Ground-state bootstrap of two coupled Kerr oscillators with two-photon driving

Bosonic modes a and b have, with no cut-off on the number of quanta,
  H = a†²a² − a†a + 2b†²b² − b†b − 0.25(b†² + b²) − 0.5(a†b + b†a).
Bound its lowest eigenvalue E₀ on both sides.

Bounds, including derived ones, are rounded outwards (lower ones down, upper ones up). Widths and growth factors come from the printed numbers.

Means are taken in a ground state, averaged over (a, b) → (−a, −b) and complex conjugation, so they are real. The equations of motion are
  [a, H] = 2a†a² − a − 0.5b
  [b, H] = 4b†b² − 0.5a − 0.5b† − b
Stationarity, ⟨[O, H]⟩ = 0, gives
  O = a²: 4⟨a†a³⟩ − ⟨ab⟩ = 0
  O = a†b: −2⟨a†b†a²⟩ + 4⟨b†²ab⟩ − 0.5⟨a†a⟩ − 0.5⟨ab⟩ + 0.5⟨b†b⟩ = 0
  O = ab: 2⟨a†a²b⟩ + 4⟨b†ab²⟩ − 0.5⟨a²⟩ − 2⟨ab⟩ − 0.5⟨b†a⟩ − 0.5⟨b²⟩ = 0
  O = b²: 8⟨b†b³⟩ − ⟨ab⟩ + 2⟨b²⟩ − ⟨b†b⟩ − 0.5 = 0
No operator lowers the ground energy, so ⟨O†[H, O]⟩ ≥ 0:
  O = a: −2⟨a†²a²⟩ + ⟨a†a⟩ + 0.5⟨b†a⟩ ≥ 0
  O = a†: 2⟨a†²a²⟩ + 3⟨a†a⟩ − 0.5⟨b†a⟩ − 1 ≥ 0
  O = b: −4⟨b†²b²⟩ + 0.5⟨b†a⟩ + 0.5⟨b²⟩ + ⟨b†b⟩ ≥ 0
  O = b†: 4⟨b†²b²⟩ − 0.5⟨b†a⟩ − 0.5⟨b²⟩ + 7⟨b†b⟩ − 1 ≥ 0
  O = a†a: 0.5⟨b†a⟩ ≥ 0
  O = a†b: 2⟨a†²b†a²b⟩ − 4⟨a†b†²ab²⟩ + 0.5⟨a†b†a²⟩ + 0.5⟨a†ab²⟩ + 4⟨a†b†ab⟩ − 0.5⟨b†²ab⟩ − 4⟨b†²b²⟩ + 0.5⟨b†a⟩ + 0.5⟨b²⟩ ≥ 0

For a short certificate, H equals −3.3 + Σ v†Gv, where the positive pivots of G's Gaussian elimination show that it is a sum of squares:
  v = (b², b†b, a†a, 1), G = [0.7, 0, 0, −0.25; 0, 1.3, 0, −1.415; 0, 0, 1, −1.24; −0.25, −1.415, −1.24, 3.3], pivots ≈ 0.70, 1.3, 1.0, 0.13
    v†Gv = a†²a² + 2b†²b² − 1.48a†a − 0.25(b†² + b²) − 1.53b†b + 3.3
  v = (b, a), G = [0.53, −0.5; −0.5, 0.48], pivots ≈ 0.53, 0.0083
    v†Gv = 0.48a†a − 0.5(a†b + b†a) + 0.53b†b
So E₀ ≥ −3.3.

By themselves, squares O†O with O above degree 2 add nothing, since their leading terms can't cancel. They count in the rows that impose both ⟨O†O⟩ ≥ 0 and ⟨O†[H, O]⟩ ≥ 0. The table has the least and greatest ⟨H⟩ that the constraints allow, for all O up to a degree, from exactly checked semidefinite duals. The width between them is relative to 1.32, the best upper bound's gain over the best coherent state, whose energy is about −1.053.

constraints | free moments | lower | upper | width | seconds
squares only | 25 | −2.388 | none | — | 0.04
both, degree 2 | 35 | −2.388 | −0.35 | 1.5 | 0.1
both, degree 3 | 76 | −2.3753 | −2.01 | 0.28 | 0.8
both, degree 4 | 138 | −2.37301120 | −2.37301119 | 7.6×10⁻⁹ | 10

A trial state with 30 oscillator states a mode gives E₀ ≤ −2.37301119. With constraints left out at degree 3, each bound's distance from the opposite end of the best interval, [−2.37301120, −2.37301119], grows by the factor in brackets:

restriction | lower | upper
O above degree 2 only annihilates | −2.385 (×5.2) | −0.50 (×5.2)
O above degree 2 has at most one creation operator | −2.3756 (×1.1) | −0.52 (×5.1)
no O above degree 2 mixes modes | −2.388 (×6.5) | −1.22 (×3.2)
⟨O†[H, O]⟩ ≥ 0 only to degree 2, stationarity kept | −2.3753 (×1.0) | −0.53 (×5.1)
⟨O†O⟩ only to degree 2 | −2.385 (×5.2) | −1.83 (×1.5)

With ⟨H⟩ at most the trial state's energy, the constraints bound other means, beside uncertified values.

mean of | certified at degree 3 | an optimum with squares only
a†a | [1.059, 1.144] | 1.11
b†b | [0.951, 0.966] | 0.94
a†²a² | [0.169, 0.269] | 0.22
a†² + a² | [0.083, 0.132] | 0.12
a†b + b†a | [1.198, 1.245] | 1.24
a†b† + ab | [0.246, 0.296] | 0.29
a†b†ab | [0.906, 1.005] | 0.94

The best coherent state, rounded to a = 0.8 and b = 0.7, gives E₀ ≤ −1.045. On the Fock states |0, 2⟩, |1, 1⟩, |1, 3⟩, |2, 0⟩, |2, 2⟩,
  H = [2, −0.5√2, 0, 0, 0; −0.5√2, −2, −0.25√6, −0.5√2, 0; 0, −0.25√6, 8, 0, −0.5√6; 0, −0.5√2, 0, 0, −0.25√2; 0, 0, −0.5√6, −0.25√2, 2],
and the vector (0.16, 1, 0.06, 0.3, 0.04) gives E₀ ≤ −2.3690. The ratio ⟨a†²a²⟩/⟨a†a⟩² is in [0.12, 0.24], so the number distribution is narrower than Poisson's. The covariance of a†a and b†b is negative, in [−0.20, −0.002].